Six pairs in 12 random-matrix levels, with constant pairing

A grain has 12 twofold levels at ε₁, …, ε₁₂ = 0, 1.1, 2.2, 2.5, 3.2, 3.8, 5.2, 5.6, 6.7, 8.8, 10.3, 11. With b_i† creating a pair in level i and n_i = b_i†b_i = 0 or 1, H = Σ 2ε_i n_i − Σ G_ij b_i†b_j, where G_ij = 0.5 for all i and j. Bound the lowest energy E of 12 electrons that are all paired (924 states).

Bounds are rounded outwards (lower ones down, upper ones up). Gaps come from the printed numbers.

The best single filling of six levels gives E ≤ 25.6 − 3 = 22.6. Second-order perturbation theory lowers that by 0.5²/2.8 + 0.5²/3.6 + 0.5²/4 + 0.5²/4.8 + … (36 terms) ≈ 1.017, to 21.583, which the bounds below show to be over E. ⟨H⟩ is linear in the positive matrix P_ij = ⟨b_i†b_j⟩ of trace 6, and a single pair's energies are ≥ −1.31, 1.41, 3.54, 4.74, …, so E ≥ 6·(−1.31) = −7.86. Yang's cap of 6·7/12 = 7/2 on P's eigenvalues gives E ≥ (7/2)·(−1.31) + (5/2)·1.41 ≥ −1.06.

Projected BCS gives E ≤ 20.299 and diagonalization gives E ≤ 20.224, a gain of 2.376 on the single filling, and gaps are shares of that. Minimizing ⟨H⟩ under more and more conditions that every state obeys (⪰ 0 marks a Gram matrix) gives lower bounds:
(1) P ⪰ 0, ⟨n_i⟩ ≤ 1 and Σ⟨n_i⟩ = 6 (78 moments, 30 ms): E ≥ 1.257, gap 798%. This optimum has |P(1,2)| = 1.00, above √((1 − ⟨n₁⟩)(1 − ⟨n₂⟩)) = √((1 − 1.00)(1 − 1.00)), which (2) forbids.
(2) Holes, ⟨b_i b_j†⟩ ⪰ 0 (78 moments, 30 ms): E ≥ 18.295, gap 81%.
(3) Positive density matrices for all 66 sets of two levels (144 moments, 0.2 s): E ≥ 18.295, no gain to these digits.
(4) ⟨n_i n_j⟩ ⪰ 0 and Σ_j ⟨n_i n_j⟩ = 6⟨n_i⟩ (144 moments, 0.1 s): E ≥ 20.080, gap 6.1%.
(5) The 24 matrices ⟨m b_i†b_j + (1 − m) b_j b_i†⟩ ⪰ 0, with m = n_k or 1 − n_k and i, j ≠ k (144 moments, 0.2 s): E ≥ 20.080, no gain to these digits.
(6) Both halves of (5) separately, with Σ_(k≠i,j) ⟨n_k b_i†b_j⟩ = 5 P_ij for i ≠ j (804 moments, 0.8 s): E ≥ 20.096, gap 5.4%.
At (5), dropping (2) gives 20.050, (3) gives 18.550 and (4) gives 19.415.

Some of the moments at some of these optima (uncertified), beside the trial states':
optimum | (1) | (2) | (4) | (6) | projected BCS | diagonalization
⟨n₁⟩ | 1.00 | 0.91 | 0.96 | 0.96 | 0.97 | 0.97
⟨n₃⟩ | 1.00 | 0.75 | 0.91 | 0.91 | 0.92 | 0.92
⟨n₄⟩ | 1.00 | 0.70 | 0.90 | 0.90 | 0.90 | 0.90
⟨n₅⟩ | 0.85 | 0.52 | 0.85 | 0.85 | 0.85 | 0.85
⟨n₆⟩ | 0.51 | 0.50 | 0.77 | 0.77 | 0.78 | 0.78
⟨n₇⟩ | 0.22 | 0.50 | 0.26 | 0.26 | 0.26 | 0.25
⟨n₈⟩ | 0.18 | 0.50 | 0.20 | 0.20 | 0.19 | 0.19
⟨n₉⟩ | 0.11 | 0.47 | 0.10 | 0.10 | 0.10 | 0.10
⟨n₁₀⟩ | 0.06 | 0.14 | 0.04 | 0.04 | 0.04 | 0.04
⟨n₁₂⟩ | 0.04 | 0.06 | 0.02 | 0.02 | 0.02 | 0.02
P(6,1) | 0.71 | 0.20 | 0.08 | 0.08 | 0.08 | 0.08
P(6,5) | 0.65 | 0.49 | 0.14 | 0.15 | 0.16 | 0.16
P(6,7) | 0.33 | 0.50 | 0.31 | 0.30 | 0.26 | 0.27
P(6,8) | 0.30 | 0.50 | 0.26 | 0.26 | 0.23 | 0.24
P(6,12) | 0.14 | 0.17 | 0.08 | 0.08 | 0.08 | 0.08
P's top eigenvalue | 6.00 | 3.65 | 1.85 | 1.85 | 1.80 | 1.80

In all, E is 20.096 to 20.224, with the lower bound from step (6), whose own certificate isn't printed. Other sectors are bounded by separate runs of step (6) and of the trial states. A single electron added to level 7 blocks it and brings ε = 5.2, for an energy of 26.407 to 26.457, while 6 pairs have 20.096 to 20.224 and 7 have 29.837 to 29.948. The first minus the mean of the other two, an odd–even difference, is 1.321 to 1.491, so an unpaired electron in this level costs energy.